A particle in a dodecomino

· A B · ·
· C D E F
G H I J ·
· K L · ·

A to L are unit squares. Bound the lowest eigenvalue λ of the continuum −∇² in the lettered region, with ψ = 0 on its walls. How much does λ rise when one square is removed?

Bounds, including those on each rise, are rounded outwards (lower ones down, upper ones up). Gaps and rises come from the printed bounds.

Enlarging the region lowers λ, so the enclosing 5×4 box gives λ ≥ π²(1/25 + 1/16) ≥ 1.011. Rounding it into a disc of the same area 12 also lowers it (Faber–Krahn), so λ ≥ 2.4048²π/12 ≥ 1.514. Along a wall-to-wall chord of length ℓ, the kinetic energy is at least π²/ℓ² per unit probability. Summed over the axis-parallel chords through a point, 1/ℓ² is 1/16 + 1/16 = 1/8 in C, D, H and I; 1/16 + 1/4 = 5/16 in A, B, E, J, K and L; 1/16 + 1 = 17/16 in F and G. So λ ≥ π²/8 ≥ 1.233.

The inscribed 2×4 rectangle ABCDHIKL gives λ ≤ 5π²/16 ≤ 3.085. A better trial state mixes the normalized ground states of three rectangles, each extended by zero: u₁ on ABCDHIKL (2×4, level 3.085), u₂ on CDEHIJ (3×2, level 3.565) and u₃ on GHIJ (4×1, level 10.49). Where they overlap, (∫uᵢuⱼ, ∫∇uᵢ·∇uⱼ) is (0.687, 1.18) for u₁u₂; (0.491, 0.607) for u₁u₃; (0.534, 1.65) for u₂u₃. These are rounded to the safe side, and ψ = 10u₁ + 6u₂ + u₃ has ∫ψ² ≥ 235.668 and ∫|∇ψ|² ≤ 620.87, so λ ≤ 2.635.

Hersch's method gives each shared edge its own number p, and adds p∫ψ² over that edge to the energy on one side and −p∫ψ² on the other, which changes nothing in total. Each square then separates into intervals with these Robin coefficients at their ends (∞ at walls), and λ is at least the lowest square's level. The table gives each interval's two coefficients and its ground state, with rounded constants and coordinates measured within the square, and adds up the exact levels, each rounded down.

square | x ends: ground state | y ends: ground state | level ≥
A | (∞, −0.43): sin(1.24x) | (−0.83, ∞): sin(0.702(1−y)) | 1.527 + 0.492 = 2.019
B | (0.43, ∞): sin(1.80(1−x)) | (−1.38, ∞): sinh(1.11(1−y)) | 3.256 − 1.231 = 2.025
C | (∞, −0.32): sin(1.34x) | (−0.3, 0.83): sin(0.488(1−y) + 0.53) | 1.783 + 0.238 = 2.021
D | (0.32, 1.03): cos(1.06x − 0.29) | (−0.03, 1.38): cos(0.941y + 0.032) | 1.128 + 0.884 = 2.012
E | (−1.03, 2.82): sinh(0.843(1−x) + 0.31) | (0.14, ∞): sin(1.66(1−y)) | −0.710 + 2.739 = 2.029
F | (−2.82, ∞): sinh(2.80(1−x)) | (∞, ∞): sin(πy) | −7.836 + 9.869 = 2.033
G | (∞, −2.82): sinh(2.80x) | (∞, ∞): sin(πy) | −7.836 + 9.869 = 2.033
H | (2.82, −0.28): sin(0.959x + 0.33) | (1.01, 0.3): cos(1.05y − 0.77) | 0.919 + 1.095 = 2.014
I | (0.28, 1.05): cos(1.05x − 0.26) | (1.26, 0.03): cos(0.954y − 0.92) | 1.097 + 0.910 = 2.007
J | (−1.05, ∞): sinh(0.389(1−x)) | (∞, −0.14): sin(1.48y) | −0.152 + 2.179 = 2.027
K | (∞, −0.2): sin(1.43x) | (∞, −1.01): sinh(0.173y) | 2.050 − 0.031 = 2.019
L | (0.2, ∞): sin(1.69(1−x)) | (∞, −1.26): sinh(0.907y) | 2.851 − 0.822 = 2.029

Hence λ ≥ 2.007, set by I. Subdividing tightens this. Each row below uses the optimal p on its grid for the lower bound, and Rayleigh–Ritz with piecewise biquadratic functions for the upper one. Graded parts grow as 1:3:5:… from both ends.

parts per side | numbers p | functions | lower | upper | gap/upper | time
1 | 15 | 31 | 2.016 | 2.219 | 9.1% | 7 ms
2 equal | 78 | 157 | 2.080 | 2.195 | 5.2% | 20 ms
4 equal | 348 | 697 | 2.129 | 2.185 | 2.6% | 40 ms
8 equal | 1464 | 2929 | 2.156 | 2.181 | 1.1% | 0.1 s
8 graded | 1464 | 2929 | 2.166 | 2.179 | 0.60% | 0.2 s
16 graded | 6000 | 12001 | 2.1748 | 2.1784 | 0.17% | 0.8 s

The certificate's 2.007 closes 74% of the gap between Faber–Krahn's 1.514 and the upper bound 2.1784.

Removing a square can only raise λ. The same method encloses the new level, here for seven of the squares, favouring the well-occupied ones, beside the (uncertified) probability that each held before. Rises are measured from [2.1748, 2.1784].

removed | probability | lower | upper | rise
A | 2.2% | 2.437 | 2.446 | 11% to 13%
B | 2.9% | 2.521 | 2.528 | 15% to 17%
C | 13% | 3.493 | 3.510 | 60% to 62%
D | 25% | 4.143 | 4.158 | 90% to 92%
H, which cuts off G | 16% | 3.540 | 3.556 | 62% to 64%
I | 26% | 4.429 | 4.441 | 103% to 105%
J | 4.3% | 2.726 | 2.734 | 25% to 26%